How a Zeeman field on C5 polarizes the rest of 1,2,3-triazine

1,2,3-Triazine, C₃H₃N₃, is the planar ring N–N–N–CH–CH–CH, numbered 1 to 6 in that order. The ring atoms lie on a circle in the yz plane, with z pointing from its centre to N2 and numbers increasing from +z towards +y, and outside bonds are radial. Its bonds, and their symmetric copies, are N1–N2 = 1.32, N3–C4 = 1.33, C4–C5 = 1.39 and C–H = 1.09 Å. Ĥ is the Coulomb Hamiltonian of 6 π electrons (36 more are frozen) in 6 orbitals: π₁² π₂² π₃² of Hartree–Fock (RHF) in cc-pVDZ, and the 3 virtual π combinations closest to the STO-3G space. Its rounded integrals define a finite-basis problem, not the continuum one. Energies are in Eh, with totals counted from E(RHF) = −278.631 Eh. The Fock levels are π₁ −0.613 (27% on N2), π₂ −0.435 (30% each on N1 and N3), π₃ −0.414 (41% on C5), π₄ 0.152 (38% on N2), π₅ 0.172 (30% each on C4 and C6) and π₆ 0.396 (22% on C5). Percentages are uncertified weights of orbitals on atoms and, below, of vectors in excitations i → a of the RHF determinant (only the largest are listed).

ψ is the lowest of 95 ¹A₁ states (in C₂v), with energy E₀. Let O_b be the π spin S_z on atom b, in Löwdin-orthogonalized projections of the valence STO-3G functions. Adding −εO_a to Ĥ, where a is C5, changes ⟨O_b⟩ by εR_b to first order. Bound R_b, first when b is N2. Bounds are rounded outwards. Widths are taken from the printed bounds; other table entries, intermediate steps and diagnostics use unrounded values.

As an exception, the self-response's ratio to the uncoupled one comes from the printed numbers. Its range is rounded outwards.

R_b = 2⟨f|K⁻¹|g⟩, where K = Ĥ − E₀, and f and g are O_aψ and O_bψ, both triplets. An untimed diagonalization, then verified, supplies ψ and the gap in K ⪰ Δ for each symmetry in which f has a part:
symmetry | states | lowest state | Δ | f consists of | ‖f‖ | ‖g‖ | ⟨f, g⟩
³A₁ | 93 | 59% π₃ → π₄ | 0.178 | 46% π₃ → π₄ and 30% π₃ → π₆ | 0.3995 | 0.4096 | −0.0353

For any x and y, with residuals r = f − Kx and s = g − Ky, J = ⟨f, y⟩ + ⟨x, s⟩ is off by ⟨r|K⁻¹|s⟩. As ‖2K⁻¹ − 1/Δ‖ ≤ 1/Δ, R_b lies in 2J + (⟨r, s⟩ ± ‖r‖‖s‖)/Δ (Barnsley–Robinson). With x = y = 0 this is (−0.03527 ± 0.3995×0.4096)/0.178 ≈ [−1.12, 0.73]. Taking x = f/ω, with f's mean excitation energy ω = 0.285, and y likewise, gives −0.5229 + (−0.01076 ± 0.1843×0.1984)/0.178 ≈ [−0.79, −0.37]. Later rows make J stationary in larger spaces: the span of O_cψ over all atoms c, or excitations of the determinant. Widths are relative to the uncertified R_b = −0.622.
x and y | dimension | ms | 2J | centre shift | ± | R_b | relative width | R_a
x = y = 0 | 0 | 0.4 | 0 | −0.198 | 0.919 | [−1.12, 0.73] | 297% | [0.00, 1.80]
x ∝ f, y ∝ g | 1 | 0.2 | −0.523 | −0.06 | 0.205 | [−0.79, −0.37] | 68% | [1.11, 1.51]
span of all O_cψ | 3 | 0.5 | −0.523 | −0.146 | 0.2 | [−0.87, −0.46] | 66% | [1.17, 1.55]
singles | 5 | 0.3 | −0.395 | −0.461 | 0.906 | [−1.77, 0.05] | 293% | [0.86, 2.61]
up to doubles | 26 | 0.3 | −0.425 | −0.442 | 0.825 | [−1.70, −0.04] | 267% | [0.97, 2.60]
up to triples | 67 | 0.4 | −0.613 | −0.046 | 0.097 | [−0.76, −0.56] | 32% | [1.28, 1.48]
up to quadruples | 88 | 0.3 | −0.6154 | −0.0347 | 0.048 | [−0.699, −0.602] | 16% | [1.29, 1.40]

The 3 vectors made from the correlated ψ give an interval 4.0 times narrower than the 26 excitations of the determinant.

For all atoms, beside the uncertified sum over uncoupled RHF orbitals:
b | bonds from C5 | ⟨f, g⟩ | uncoupled | x ∝ f, y ∝ g | span of all O_cψ | up to quadruples | first of all the trial spaces to fix the sign
C5 | 0 | 0.1596 | 0.368 | [1.11, 1.51] | [1.17, 1.55] | [1.29, 1.40] | x ∝ f, y ∝ g
C4, C6 | 1 | −0.0801 | −0.146 | [−0.87, −0.54] | [−0.90, −0.57] | [−0.770, −0.681] | x ∝ f, y ∝ g
N1, N3 | 2 | 0.0179 | 0.004 | [0.17, 0.51] | [0.22, 0.56] | [0.335, 0.422] | x ∝ f, y ∝ g
N2 | 3 | −0.0353 | −0.084 | [−0.79, −0.37] | [−0.87, −0.46] | [−0.699, −0.602] | x ∝ f, y ∝ g

The signs provably alternate with the number of bonds. By the best bounds on R_a, the self-response is 3.50 to 3.81 times the uncoupled one.